Anharmonic zero-point energy of ClMgBr

In dimensionless normal coordinates q ∈ ℝ⁴, without rotational and Coriolis terms, model ClMgBr by H = Σωᵢ(pᵢ² + qᵢ²)/2 + V₃ + V₄ + 0.03Σqᵢ⁶, with pᵢ = −i∂ᵢ. In cm⁻¹, ω₁ = 576 (stretch), ω₂ = 252 (stretch), ω₃ = 103 (bend) and ω₄ = 103 (bend), and

V₃ = −9.6q₁³ − 39q₁²q₂ + 4.5q₁q₂² + 15(q₁q₃² + q₁q₄²) − 6.4q₂³ + 23(q₂q₃² + q₂q₄²),
V₄ = 1.2(q₁⁴ + q₃⁴ + q₄⁴) + 2.4q₁²q₂² − 5.8(q₁²q₃² + q₁²q₄²) + 0.2q₂⁴ − 2.1(q₂²q₃² + q₂²q₄²) + 2.5q₃²q₄².

These are the leading terms, rounded, of a fit to B3LYP/def2-TZVPP gradients, and the sextic wall is added by hand. Bound the lowest eigenvalue E. All claims are about this model, not about experiment.

Bounds, including any figure marked "at least", are rounded outwards (lower ones down, upper ones up), and the threshold for t is rounded up. Widths and percentages come from the printed numbers.

The wall is needed. Without it, the potential along q = t(0, −1, 1, 0) is 177.5t² − 16.6t³ − 0.7t⁴, negative beyond t = 8.00, so a wave packet moved out there has arbitrarily low energy.

The harmonic ground state has energy 517, plus ¾(3.6 + 0.2) + ¼(2.4 − 11.6 − 4.2 + 2.5) = 0.125 from V₄ and 0.225 from the wall. So E ≤ 517.35. At second order, V₃'s mean slopes lower this by 2.85²/1152 + 6.1²/504 = 0.0809, and its three-quantum states by 1.0775 (0.2888 from q₂q₃²). The result, 516.1916, is no bound.

For polynomials Wᵢ(q), ‖(∂ᵢ + Wᵢ)ψ‖² ≥ 0 says that pᵢ² ≥ ∂ᵢWᵢ − Wᵢ². So E ≥ L if the potential plus Σωᵢ(∂ᵢWᵢ − Wᵢ²)/2 − L is a sum of squares. A semidefinite program finds W and Gram matrices of sizes 16, 8, 8 and 3, which are then made exact and checked. The slack is the distance from L to the best upper bound, 516.173, relative to the 1.18 by which the harmonic state lies above that.

terms in Wᵢ | coefficients | L | slack | time
linear | 8 | 312.5 | 17300% | 200 ms
linear, and qᵢ², qᵢ³ | 14 | 460.7 | 4700% | 100 ms
any quadratic (without qᵢ³) | 22 | 445.0 | 6030% | 200 ms
cubic in qᵢ and one other mode | 42 | 516.03 | 12% | 200 ms
any cubic | 48 | 516.04 | 11% | 200 ms

Ritz's method gives E ≤ 517.26 with up to 2 quanta (15 states), 516.179 with up to 4 quanta (70 states) and 516.173 with up to 6 quanta (210 states). Up to 14 quanta change none of these digits.

The last certificate's largest terms are

W₁ ≈ 0.9989q₁ − 0.0556q₁q₂ + 0.0186q₃² + 0.0186q₄² − 0.0166q₁²
W₂ ≈ q₂ + 0.047q₃² + 0.047q₄² − 0.0448 − 0.0272q₁²
W₃ ≈ 0.9966q₃ + 0.1078q₂q₃ + 0.0427q₁q₃ − 0.0192q₁²q₃ + 0.0087q₃³
W₄ ≈ 0.9966q₄ + 0.1078q₂q₄ + 0.0427q₁q₄ − 0.0192q₁²q₄ + 0.0087q₄³

To first order, 23q₂q₃² calls for 2·23/458 = 0.10 as the coefficient of q₂q₃ in W₃; the optimum has 0.11. The dual program is a relaxation: it minimizes the energy over moments of q that obey just these inequalities. The next table gives the fall in L when one Wᵢ alone is kept linear, and uncertified moments for linear W / cubic W / the best Ritz state.

mode | loss | ⟨q⟩ | ⟨q²⟩ | ⟨q⁴⟩
1 (576) | 65 | −0.082 / −0.005 / −0.005 | 0.774 / 0.504 / 0.503 | 31.86 / 0.74 / 0.76
2 (252) | 25 | −0.047 / 0.024 / 0.024 | 0.831 / 0.508 / 0.507 | 24.50 / 0.77 / 0.77
3 (103) | 0.41 | 0 | 1.038 / 0.501 / 0.501 | 38.36 / 0.76 / 0.75
4 (103) | 0.41 | 0 | 1.038 / 0.501 / 0.501 | 38.36 / 0.76 / 0.75

Of the first row's slack, the second row (one-mode terms) removes 73%, and the fourth (those and pairs of modes) 99.930%. For this model of ClMgBr, 516.04 ≤ E ≤ 516.173, a width of 0.026% of E. The harmonic value 517 is too high by at least 0.82, and the second-order one is too high by at least 0.018. With the wall raised from 0.03, the same methods give [516.33, 516.63] (width 0.30) at 0.09 and [517.28, 518.14] (width 0.86) at 0.3.

Gaps and ratios use the printed bounds unless stated. Intermediate decimals and uncertified values are each rounded from full precision. The final lower bound is the row 'any cubic', and needs its whole certificate, not just the terms printed.